Four electrons in a box with a barrier, in one dimension

Four electrons (ħ = m = 1) move in the continuum between hard walls at x = ±5, in the potential v(x) = 0.5χ[−0.5, 0.5], where χ is 1 on its interval and 0 elsewhere. They have the softened Coulomb repulsion w(r) = 1/√(r² + 0.0625). E is the lowest singlet, and E′ the lowest triplet.

Bounds, including those on w, one-electron levels and Onsager's cost, are rounded outwards (lower ones down, upper ones up). Gaps come from the printed numbers.

The lowest one-electron levels are:
orbital | free wavenumber | energy to first order in v | certified at least
1 | (1/10)π | 0.049 + 0.099 | 0.119
2 | (1/5)π | 0.197 + 0.003 | 0.200
3 | (3/10)π | 0.444 + 0.093 | 0.539
4 | (2/5)π | 0.790 + 0.012 | 0.800
5 | (1/2)π | 1.234 + 0.082 | 1.323
6 | (3/5)π | 1.777 + 0.025 | 1.799
Dropping w gives E ≥ 2 × 0.119 + 2 × 0.200 = 0.638, and w ≥ w(10) ≥ 0.099 for each of six pairs raises that to 1.232.

Onsager: w is positive definite, so the four electrons with countercharges 0.5, 0.6, 0.6 and 0.5 at −3.5, −1.5, 1.5 and 3.5 have energy ≥ 0, self-terms included. In place of their repulsion, v gains 0.5w(|x + 3.5|) + 0.6w(|x + 1.5|) + 0.6w(|x − 1.5|) + 0.5w(|x − 3.5|), at a cost of ½(4 + 0.5² + 0.6² + 0.6² + 0.5²)w(0) + 0.6w(2) + 0.36w(3) + 0.6w(5) + 0.25w(7) ≤ 11.013. The new levels give E ≥ 2 × 1.746 + 2 × 1.882 − 11.013 = −3.757, worse than dropping w.

A preliminary trial state gives E ≤ 3.6. Bazley's inequality w ≥ P[P(w + c)⁻¹P]⁻¹P − c holds for any projection P and shift c > 0. If P keeps the orbital products with energy under the cutoff 3.6 + 6c, all others stay at or above 3.6, and a finite matrix gives the bound. Projected singly, the pairs in the orbitals (1,1,2,2), even or odd under exchange, would trade means for harmonic means:
pair | number | ⟨w⟩ | 1/⟨1/(w + 0.2)⟩ − 0.2
(1,1) even | 1 | 0.832 | 0.459
(1,2) odd | 3 | 0.786 − 0.519 ≈ 0.267 | 0.241
(1,2) even | 1 | 0.786 + 0.519 ≈ 1.305 | 0.823
(2,2) even | 1 | 0.847 | 0.405
First order is about 0.638 + 0.832 + 3 × 0.267 + 1.305 + 0.847 ≈ 4.423. The cutoff 4.8 keeps 149 singlets and gives 3.519. The best trial state's main configurations in the first eight orbitals have these uncertified weights.
orbitals | energy | in that matrix's lowest state | in the best trial state
(1,1,2,2) | 2 × 0.119 + 2 × 0.200 = 0.638 | 0.6115 | 0.5610
(1,2,3,4) | 0.119 + 0.200 + 0.539 + 0.800 = 1.658 | 0.0764 | 0.0866
(1,1,3,3) | 2 × 0.119 + 2 × 0.539 = 1.316 | 0.0405 | 0.0458
(1,2,2,5) | 0.119 + 2 × 0.200 + 1.323 = 1.842 | 0.0383 | 0.0411
(1,1,2,6) | 2 × 0.119 + 0.200 + 1.799 = 2.237 | 0.0318 | 0.0369
(1,1,2,4) | 2 × 0.119 + 0.200 + 0.800 = 1.238 | 0.0372 | 0.0342
(2,2,3,3) | 2 × 0.200 + 2 × 0.539 = 1.478 | 0.0285 | 0.0296
all others | – | 0.1358 | 0.1648

Rayleigh–Ritz gives upper bounds, and gaps are relative to w's effect, 2.93.
c | cutoff | states | lower | upper | gap | time
0.2 | 4.8 | 149 | 3.519 | 3.582 | 2.2% | 60 ms
0.7 | 7.8 | 452 | 3.546 | 3.571 | 0.85% | 0.13 s
1.5 | 12.6 | 1286 | 3.5577 | 3.5676 | 0.34% | 0.87 s
So 3.5577 ≤ E ≤ 3.5676. The trial state has ⟨Σw⟩ ≈ 2.36 and largest natural occupations 1.668, 1.631, 0.377, 0.277.

The same method encloses the other states.
state | bound without w | main orbitals and weight | lower | upper | minus E
lowest triplet | 0.977 | (1,1,2,3), 53% | 3.650 | 3.664 | [0.0824, 0.1063]
lowest quintet | 1.658 | (1,2,3,4), 92% | 3.80574 | 3.80662 | [0.23814, 0.24892]
The ratio of the quintet's excitation energy to the triplet's lies in [2.24, 3.03].

Other repulsions give:
w | E | E′ − E
0.1/√(r² + 0.0625) | [1.0041, 1.0077] | [0.2990, 0.3051]
0.25/√(r² + 0.0625) | [1.506, 1.520] | [0.2402, 0.2630]
0.5/√(r² + 0.0625) | [2.259, 2.281] | [0.164, 0.202]
1.5/√(r² + 0.0625) | [4.674, 4.688] | [0.037, 0.067]